The order of the levels of a sum of inverse powers

In the continuum in three dimensions, H = −∇² + V(r) (ħ = 1, mass ½), with V(r) = −6/r + 2/r⁴. A level's label starts with its number of radial nodes plus one. In what order do the lowest levels come, and how short a proof does each step have?

Bounds are rounded outwards (lower ones down, upper ones up), and each staircase's heights away from the curve that it bounds, sometimes with an extra margin. Gaps between levels come from the printed numbers.

At a fixed energy ε, w = √r times the radial function obeys w″ = Qw in the variable ln r, with Q = (ℓ + ½)² + r²(V − ε). By Sturm's theorem its zeros count the sector's levels below ε, and raising Q can only remove zeros. So a staircase above Q can prove that one level is below ε, and a staircase below Q that the next is above. The table lists consecutive levels from a validated integration, with the running number of states, not counting spin. It then gives the gap to the next level, between the middles of their intervals and relative to the lower one's binding energy, a separating ε, and the fewest steps found for the two staircases, with at most 60 each and round radii.

level | E between | states | gap | ε | steps
1s | −2.190 and −2.189 | 1 | 27% | −1.9 | 12 + 4
1p | −1.591 and −1.590 | 4 | 38% | −1.3 | 8 + 6
2s | −0.9868 and −0.9867 | 5 | 4.6% | – | none found
1d | −0.9413 and −0.9412 | 10 | 17% | −0.86 | 12 + 16
2p | −0.7854 and −0.7853 | 13 | 29% | −0.67 | 13 + 10
3s | −0.557333 and −0.557332 | 14 | 0.087% | – | none found
1f | −0.556849 and −0.556848 | 21 | 3.8% | −0.55 | 59 + 55
2d | −0.5357 and −0.5356 | 26 | 13% | −0.5 | 22 + 27
3p | −0.4674 and −0.4673 | 29 | – | – | –

Two of these pairs of staircases are written out below. On a step of height ±k², let a be k times its length in ln r. Then y = w′/w becomes k(y + k tanh a)/(k + y tanh a) for +k², and k(y − k tan a)/(k + y tan a) for −k². A finite first step starts w at y = k, and the last step adds a zero if it's entered with y < −k. A wall is an infinitely high step, which starts w at zero or ends the count. Each row gives the radius where a step ends, its height (proved in interval arithmetic), a, the new y and the zeros so far. The proof itself uses unrounded a and y.

For 1d < −0.86, Q = 2/r² + 6.25 − 6r + 0.86r², and a staircase above Q must give at least one zero:
r | height | a | y | zeros
0.67 | wall | – | ∞ | 0
1.15 | 7.08 | 1.437 | 2.979 | 0
1.55 | 2 | 0.4221 | 1.926 | 0
1.9 | −0.15 | 0.07885 | 1.360 | 0
2.3 | −1.49 | 0.2332 | 0.8465 | 0
2.8 | −2.62 | 0.3184 | 0.2669 | 0
4.3 | −3.54 | 0.8072 | −1.479 | 0
5 | −2.16 | 0.2217 | −2.341 | 0
5.9 | 0.85 | 0.1526 | −3.577 | 0
7.1 | 7.05 | 0.4916 | −6.130 | 0
9.8 | 30.07 | 1.767 | 17.56 | 1
∞ | wall | – | – | 1

For 2p > −0.86, Q = 2/r² + 2.25 − 6r + 0.86r², and a staircase below Q must give at most one zero:
r | height | a | y | zeros
0.59 | 4.75 | – | 2.179 | 0
0.78 | 1.38 | 0.3280 | 1.607 | 0
0.94 | −0.37 | 0.1135 | 1.182 | 0
1.1 | −1.66 | 0.2025 | 0.7719 | 0
1.25 | −2.63 | 0.2073 | 0.3916 | 0
1.4 | −3.45 | 0.2105 | −0.005006 | 0
1.6 | −4.37 | 0.2791 | −0.6046 | 0
1.85 | −5.33 | 0.3352 | −1.550 | 0
2.2 | −6.38 | 0.4377 | −3.833 | 0
4.8 | −8.06 | 2.215 | −0.01858 | 1
5.5 | −6.65 | 0.3511 | −0.9655 | 1
6.2 | −4.67 | 0.2589 | −1.744 | 1
7 | −1.84 | 0.1646 | −2.505 | 1
8 | 2.43 | 0.2082 | −3.259 | 1
9.9 | 9.32 | 0.6505 | −3.886 | 1
∞ | 27.15 | – | k ≈ 5.211 | 1

For 2p < −0.67, Q = 2/r² + 2.25 − 6r + 0.67r², and a staircase above Q must give at least two zeros:
r | height | a | y | zeros
0.53 | wall | – | ∞ | 0
0.87 | 6.4 | 1.254 | 2.979 | 0
1.15 | 0.2 | 0.1248 | 1.661 | 0
1.4 | −2.2 | 0.2918 | 0.9095 | 0
1.7 | −3.8 | 0.3785 | 0.1133 | 0
2.1 | −5.3 | 0.4865 | −1.076 | 0
3.6 | −6.9 | 1.416 | 11.03 | 1
5.5 | −10.4 | 1.367 | −0.2602 | 1
6.6 | −8.1 | 0.5189 | −1.989 | 1
7.6 | −4.6 | 0.3026 | −3.743 | 1
9 | 2.6 | 0.2726 | −8.665 | 1
13 | 37.5 | 2.252 | 6.967 | 2
∞ | wall | – | – | 2

For 3s > −0.67, Q = 2/r² + 0.25 − 6r + 0.67r², and a staircase below Q must give at most two zeros:
r | height | a | y | zeros
0.55 | 3.7 | – | 1.924 | 0
0.76 | −0.5 | 0.2287 | 1.077 | 0
0.99 | −3 | 0.4579 | 0.1710 | 0
1.2 | −4.6 | 0.4126 | −0.7420 | 0
1.65 | −7.1 | 0.8485 | −5.507 | 0
6.9 | −13.1 | 5.178 | 0.4197 | 2
8.2 | −9.3 | 0.5264 | −1.252 | 2
9.8 | −3.9 | 0.3520 | −2.578 | 2
13 | 5.8 | 0.6805 | −3.146 | 2
∞ | 35.4 | – | k ≈ 5.950 | 2